Proving the ground-state spin of a seven-site cluster with nine bonds as a hopping varies

The seven sites have one orbital each, and the nine bonds are 1–2–3–4, 1–3, 1–7, 2–4, 2–5, 2–6 and 3–5. The Hamiltonian is H = −t Σ hᵢⱼ + Σ εᵢnᵢ + U Σ nᵢ↑nᵢ↓, where hᵢⱼ = Σσ (c†ᵢσ cⱼσ + h.c.) hops along a bond. Here t = 1 and U = 12, so energies are in units of t. The site energy εᵢ is 3 on site 2, and 0 elsewhere.

Let H(λ) be this Hamiltonian with the hopping on 2–3 multiplied by λ. E(S) is the finite model's lowest energy with six electrons and total spin S. Which spin is lowest at each point of 0.8 ≤ λ ≤ 2.4?

Lower bounds are rounded down, intervals where the spin is proved are rounded inwards, and those that contain a crossing outwards. Percentages come from the printed intervals.

Values on a grid prove nothing in between, but each E is a minimum of functions linear in λ, and so is concave. It therefore lies above the chord through any two lower bounds, between their points, and below the straight line ⟨H(λ)⟩ of any one trial state, whose slope is that state's hopping energy on the scaled bonds per unit λ. The lower bounds below come from verified Cholesky factorizations (the numbers of multiplets are 490 for S = 0 and 588 for S = 1; 1.4 s in all), and the lines from the lowest state at each point, rounded upwards.

λ | E(0) ≥ | line above E(0) | E(1) ≥ | line above E(1) | other spins ≥
0.8 | −2.4196 | −1.8696 − 0.6873λ | −2.4003 | −1.8245 − 0.7196λ | −2.1596
1.2 | −2.7182 | −1.7577 − 0.8003λ | −2.7114 | −1.7154 − 0.8299λ | −2.4756
1.4 | −2.8830 | −1.6988 − 0.8457λ | −2.8819 | −1.6589 − 0.8734λ | −2.6480
1.5 | −2.9686 | −1.669 − 0.8663λ | −2.9702 | −1.6306 − 0.8929λ | −2.7371
1.8 | −3.2369 | −1.5792 − 0.9209λ | −3.2461 | −1.5459 − 0.9444λ | −3.0151
2.4 | −3.8167 | −1.3984 − 1.0075λ | −3.8383 | −1.3764 − 1.0257λ | −3.6104

The lines above E(1) from λ = 1.8 and 2.4 meet at λ ≈ 2.0849, at a height of −3.5149. The nearest rival chord, under E(0), is at −3.5122 there and clears both ends too, so S = 1 on that whole interval. Between λ = 1.5 and 1.4, the chord under E(0) minus the line −1.6306 − 0.8929λ above E(1) goes from 0.00135 to −0.00234, which gives S = 1 from 1.5 down to 1.464. The points were chosen one at a time, each near the middle of a long stretch that was still open. Using every interval's chords and the lines from its two ends, they decide this much:

point added | proved | share of the range left open
0.8 and 2.4 | S = 0 on (0.8, 0.89); S = 1 on (2.26, 2.4) | 86%
1.5 | S = 0 on (0.8, 0.95); S = 1 on (1.49, 1.52) and (2.15, 2.4) | 73%
1.8 | S = 0 on (0.8, 0.95); S = 1 on (1.49, 2.4) | 34%
1.2 | S = 0 on (0.8, 1.3); S = 1 on (1.48, 2.4) | 11%
1.4 | S = 0 on (0.8, 1.423); S = 1 on (1.464, 2.4) | 2.6%

The singlet and the triplet cross somewhere in 1.423 ≤ λ ≤ 1.464. At λ = 1.4 their lines' slopes are −0.8457 and −0.8734, so raising λ favours the triplet.